Bottom of the lowest band, from local energies, in a tetragonal lattice with space group P4/nmm

A particle in the infinite continuum has H = −∇² + V, where

V = 1.5 C₁ − C₂ − 1.5 C₃
C₁ = cos z
C₂ = sin x sin z + sin y sin z
C₃ = sin x sin y cos z

The coordinates are the phases bᵢ·r of the cell's reciprocal basis, so ∇² = ∂x² + ∂y² + 0.75∂z², with energies in units of ħ²b₁²/2m. Reciprocal vectors G = (h, j, l) have integer entries, and |G|² = h² + j² + 0.75l². Bound the least energy E₀, which is measured from V's mean.

Bounds are rounded outwards (lower ones down, upper ones up). Percentages come from the printed numbers.

Term by term V ≥ −(1.5×1 + 1×2 + 1.5×1) = −5, and subdividing the cell proves V ≥ v = −3.01. To improve on E₀ ≥ −3.01, write H = (∇ + ∇S)†·(∇ + ∇S) + ε, with S real and periodic. Here ε = V + ∇²S − |∇S|² is the local energy of exp(−S). The first term is nonnegative and annihilates exp(−S), so min ε ≤ E₀ ≤ max ε (Barta).

Build S from C₁, C₂ and C₃. Each symmetrized wave C below has −∇²C = tC, so its coefficient in ∇Cᵢ·∇Cⱼ is that in CᵢCⱼ times (tᵢ + tⱼ − t)/2.

wave | t | size at most
C₁ | 0.75 | 1
C₂ | 1.75 | 2
C₃ | 2.75 | 1
C₄ = sin x sin y | 2 | 1
C₅ = cos 2z | 3 | 1
C₆ = cos 2x + cos 2y | 4 | 2
C₇ = sin x sin 2z + sin y sin 2z | 4 | 2
C₈ = sin x sin y cos 2z | 5 | 1
C₉ = cos 2x cos 2z + cos 2y cos 2z | 7 | 2
C₁₀ = cos 2x cos 2y | 8 | 1
C₁₁ = cos 2x sin y sin 2z + sin x cos 2y sin 2z | 8 | 2
C₁₂ = cos 2x cos 2y cos 2z | 11 | 1

C₁² = 1/2 + (1/2) C₅, so |∇C₁|² = 3/8 − (3/8) C₅
C₁C₂ = (1/2) C₇, so ∇C₁·∇C₂ = −(3/8) C₇
C₁C₃ = (1/2) C₄ + (1/2) C₈, so ∇C₁·∇C₃ = (3/8) C₄ − (3/8) C₈
C₂² = 1/2 + C₄ − (1/2) C₅ − (1/4) C₆ − C₈ + (1/4) C₉, so |∇C₂|² = 7/8 + (3/4) C₄ − (1/8) C₅ + (1/16) C₆ + (3/4) C₈ − (7/16) C₉
C₂C₃ = (1/4) C₇ − (1/4) C₁₁, so ∇C₂·∇C₃ = (1/16) C₇ + (7/16) C₁₁
C₃² = 1/8 + (1/8) C₅ − (1/8) C₆ − (1/8) C₉ + (1/8) C₁₀ + (1/8) C₁₂, so |∇C₃|² = 11/32 + (5/32) C₅ − (3/32) C₆ + (3/32) C₉ − (5/32) C₁₀ − (11/32) C₁₂

For S = s₁C₁ + s₂C₂ + s₃C₃, ε has mean −0.375 s₁² − 0.875 s₂² − 0.34375 s₃², and its terms include C₁ times 1.5 − 0.75 s₁, C₂ times −1 − 1.75 s₂ and C₃ times −1.5 − 2.75 s₃.

The coefficients 2, −4/7 and −6/11 would make ∇²S cancel V. Tuned for a term-by-term estimate, S = 0.26 C₁ − 0.38 C₂ − 0.54 C₃ gives
ε = −0.2519375 + 1.305 C₁ − 0.335 C₂ − 0.015 C₃ − 0.003 C₄ − 0.0021625 C₅ + 0.0183125 C₆ − 0.09975 C₇ − 0.2136 C₈ + 0.0358375 C₉ + 0.0455625 C₁₀ − 0.17955 C₁₁ + 0.1002375 C₁₂.
The waves add up to at most 3.022 in size, so E₀ ≥ −3.28, which is no better than v.

Tuned for the true minimum, S = 0.66 C₁ − 0.3 C₂ − 0.48 C₃ gives
ε = −0.3213 + 1.005 C₁ − 0.475 C₂ − 0.18 C₃ + 0.1701 C₄ + 0.1386 C₅ + 0.015975 C₆ − 0.1665 C₇ − 0.3051 C₈ + 0.017775 C₉ + 0.036 C₁₀ − 0.126 C₁₁ + 0.0792 C₁₂.
At (0, π/2, π), ε ≈ −1.30, and subdivision proves −1.34 ≤ ε ≤ 1.3 everywhere.

Since min ε is concave in S, it can be maximized numerically, and then proved by subdivision. The listed waves join S in order of their terms' sizes in the last ε above. The shortfall is measured from the upper end of −1.0472 ≤ E₀ ≤ −1.0471, which Ritz's method and a Schur complement give in 757 fully symmetric functions (the ground state is positive, so it has that symmetry).

waves in S | rounded coefficients of C₁, C₂, C₃ | E₀ ≥ | relative shortfall | time
C₁, C₂ and C₃ | 0.66, −0.30, −0.48 | −1.34 | 28% | 0.1 s
+ C₇, C₈ | 0.81, −0.32, −0.50 | −1.30 | 24% | 0.3 s
+ C₄, C₅, C₁₁ | 1.0, −0.37, −0.46 | −1.18 | 13% | 2.9 s
+ C₆, C₉, C₁₀, C₁₂ | 1.0, −0.35, −0.50 | −1.107 | 5.7% | 0.6 s
+ 12 more from the previous row's ε | 1.2, −0.40, −0.46 | −1.069 | 2.1% | 0.96 s

Second-order perturbation theory gives −1.5²×(1/2)/0.75 − 1²×(1/2)/1.75 − 1.5²×(1/8)/2.75 ≈ −1.888, which is provably too low, by about 80% of |E₀|.

Scale V by λ, and compare the first row's bound and relative shortfall with those of the Schur complement on the 5 functions of least t, which lowers λV among the rest to a floor proved afresh for each λ. Barta's bounds use the unrounded coefficients.

λ | E₀ at most | floor of λV | rounded coefficients in S | Barta | Schur
0.25 | −0.10749 | −0.751 | 0.31, −0.12, −0.14 | −0.185 (72%) | −0.10793 (0.41%)
1 | −1.0471 | −3.01 | 0.66, −0.30, −0.48 | −1.34 (28%) | −1.22 (17%)
4 | −6.98 | −12.1 | 1.2, −0.42, −1.4 | −7.67 (9.9%) | −11.07 (59%)
16 | −37.32 | −48.1 | 2.3, −0.78, −3.1 | −38.15 (2.2%) | −53.9 (44%)

Barta's bound is the higher only at λ = 4 and 16.